Ground-state bootstrap of four planar rotors with antiferromagnetic coupling

The angles φⱼ have period 2π, and nⱼ = −i ∂/∂φⱼ has no cut-off. H = 2n₁² + n₂² + 2n₃² + n₄² + V, with
  V = 2 cos 2φ₁ + 6 cos(φ₁ − φ₄) + 6 cos(φ₂ − φ₄) + 6 cos(φ₂ − φ₃) + 2 cos 2φ₄.
Bound the ground energy E₀ on both sides.

Bounds are rounded outwards (lower ones down, upper ones up). Gaps and growth factors come from the printed numbers.

The ground state is invariant under (φ₁, φ₂, φ₃, φ₄) → (−φ₁, −φ₂, −φ₃, −φ₄) and (φ₁, φ₂, φ₃, φ₄) → (φ₁ + π, φ₂ + π, φ₃ + π, φ₄ + π). For an angle θ, write i[H, θ] = 2κm with [θ, m] = i, and V′ = i[m, V]. The stationarity of m sin tθ is the recursion 2κt⟨m cos tθ m⟩ = ⟨V′ sin tθ⟩ − ½κt³⟨cos tθ⟩. For instance, at t = 1:
  θ = 2φ₁: κ = 8, m = 0.5n₁, V′ = −2 sin 2φ₁ − 3 sin(φ₁ − φ₄)
    ⟨m cos θ m⟩ = (−2 − 8⟨cos 2φ₁⟩ − 3⟨cos(φ₁ + φ₄)⟩ + 2⟨cos 4φ₁⟩ + 3⟨cos(3φ₁ − φ₄)⟩)/32
  θ = φ₁ − φ₄: κ = 3, m = (2n₁ − n₄)/3, V′ = (−8 sin 2φ₁ − 18 sin(φ₁ − φ₄) − 6 sin(φ₂ − φ₄) + 4 sin 2φ₄)/3
    ⟨m cos θ m⟩ = (−18 − 12⟨cos(φ₁ + φ₄)⟩ − 9⟨cos(φ₁ − φ₄)⟩ − 6⟨cos(φ₁ − φ₂)⟩ + 8⟨cos(3φ₁ − φ₄)⟩ + 18⟨cos(2φ₁ − 2φ₄)⟩ + 6⟨cos(φ₁ + φ₂ − 2φ₄)⟩ + 4⟨cos(φ₁ − 3φ₄)⟩)/36
  θ = φ₂ − φ₄: κ = 2, m = 0.5n₂ − 0.5n₄, V′ = −3 sin(φ₁ − φ₄) − 6 sin(φ₂ − φ₄) − 3 sin(φ₂ − φ₃) + 2 sin 2φ₄
    ⟨m cos θ m⟩ = −0.75 − 0.375⟨cos(φ₁ − φ₂)⟩ − 0.25⟨cos(φ₂ + φ₄)⟩ − 0.25⟨cos(φ₂ − φ₄)⟩ − 0.375⟨cos(φ₃ − φ₄)⟩ + 0.375⟨cos(φ₁ + φ₂ − 2φ₄)⟩ + 0.75⟨cos(2φ₂ − 2φ₄)⟩ + 0.375⟨cos(2φ₂ − φ₃ − φ₄)⟩ + 0.25⟨cos(φ₂ − 3φ₄)⟩

For a real periodic F, H is the local energy ε = (H exp F)/exp F plus a positive form in the operators ∂ⱼ − ∂ⱼF. Take
  F = −0.2 cos 2φ₁ − 0.5 cos(φ₁ − φ₄) − 0.7 cos(φ₂ − φ₄) − 0.8 cos(φ₂ − φ₃) − 0.3 cos 2φ₄
  ∂₁F = 0.4 sin 2φ₁ + 0.5 sin(φ₁ − φ₄)
  ∂₂F = 0.7 sin(φ₂ − φ₄) + 0.8 sin(φ₂ − φ₃)
  ∂₃F = −0.8 sin(φ₂ − φ₃)
  ∂₄F = −0.5 sin(φ₁ − φ₄) − 0.7 sin(φ₂ − φ₄) + 0.6 sin 2φ₄
  ε = −2.165 + 0.4 cos 2φ₁ − 0.7 cos(φ₁ + φ₄) + 4.5 cos(φ₁ − φ₄) − 0.35 cos(φ₁ − φ₂) − 0.42 cos(φ₂ + φ₄) + 4.6 cos(φ₂ − φ₄) + 3.6 cos(φ₂ − φ₃) − 0.56 cos(φ₃ − φ₄) + 0.8 cos 2φ₄ + 0.16 cos 4φ₁ + 0.4 cos(3φ₁ − φ₄) + 0.375 cos(2φ₁ − 2φ₄) + 0.35 cos(φ₁ + φ₂ − 2φ₄) + 0.3 cos(φ₁ − 3φ₄) + 0.49 cos(2φ₂ − 2φ₄) + 0.56 cos(2φ₂ − φ₃ − φ₄) + 0.96 cos(2φ₂ − 2φ₃) + 0.42 cos(φ₂ − 3φ₄) + 0.18 cos 4φ₄
A sum of squares proves ε ≥ −14.2, so E₀ ≥ −14.2.

At level L, an operator O combines products of up to L of V's exponentials, and of up to L − 1 with one nⱼ. Every state has ⟨O†O⟩ ≥ 0, and the ground state is stationary and has ⟨O†[H, O]⟩ ≥ 0 too. The least and greatest ⟨H⟩ that they allow bound E₀, by exactly checked semidefinite duals. The gap is from the lower bound to the best trial energy, relative to the zero-point energy, E₀ − min V ≈ 10.2.

L | operators | lower, from ⟨O†O⟩ alone | lower | upper | gap | seconds
1 | 15 | −12.88 | −12.69 | none | 0.086 | 0.1
2 | 101 | −11.893 | −11.844 | −7.73 | 0.0034 | 130

Trial states give E₀ ≤ −11.16 (a product state) and E₀ ≤ −11.809 (all |nⱼ| ≤ 9). With constraints left out at level 2:

restriction | lower | distance from the best trial energy grows by
⟨O†[H, O]⟩ ≥ 0 only at level 1, stationarity kept | −11.887 | ×2.2
no new operator uses 2φ₁ | −11.863 | ×1.5
no new operator uses 2φ₄ | −11.896 | ×2.5

The constraints bound other means too. The last two columns are uncertified.

mean of | certified at level 2, with ⟨H⟩ ≤ the trial energy | an optimum of ⟨O†O⟩ ≥ 0 at level 1 | product state
cos(φ₁ − φ₄) | [−0.797, −0.781] | −0.80 | −0.77
cos(φ₂ − φ₃) | [−0.760, −0.737] | −0.76 | −0.69

Second-order perturbation theory gives −21.75, which is provably too low. The harmonic approximation min V + ½Σω, with min V ≈ −22 and ω ≈ 2.11, 5.27, 6.62, 8.24, gives −10.88, which is provably too high.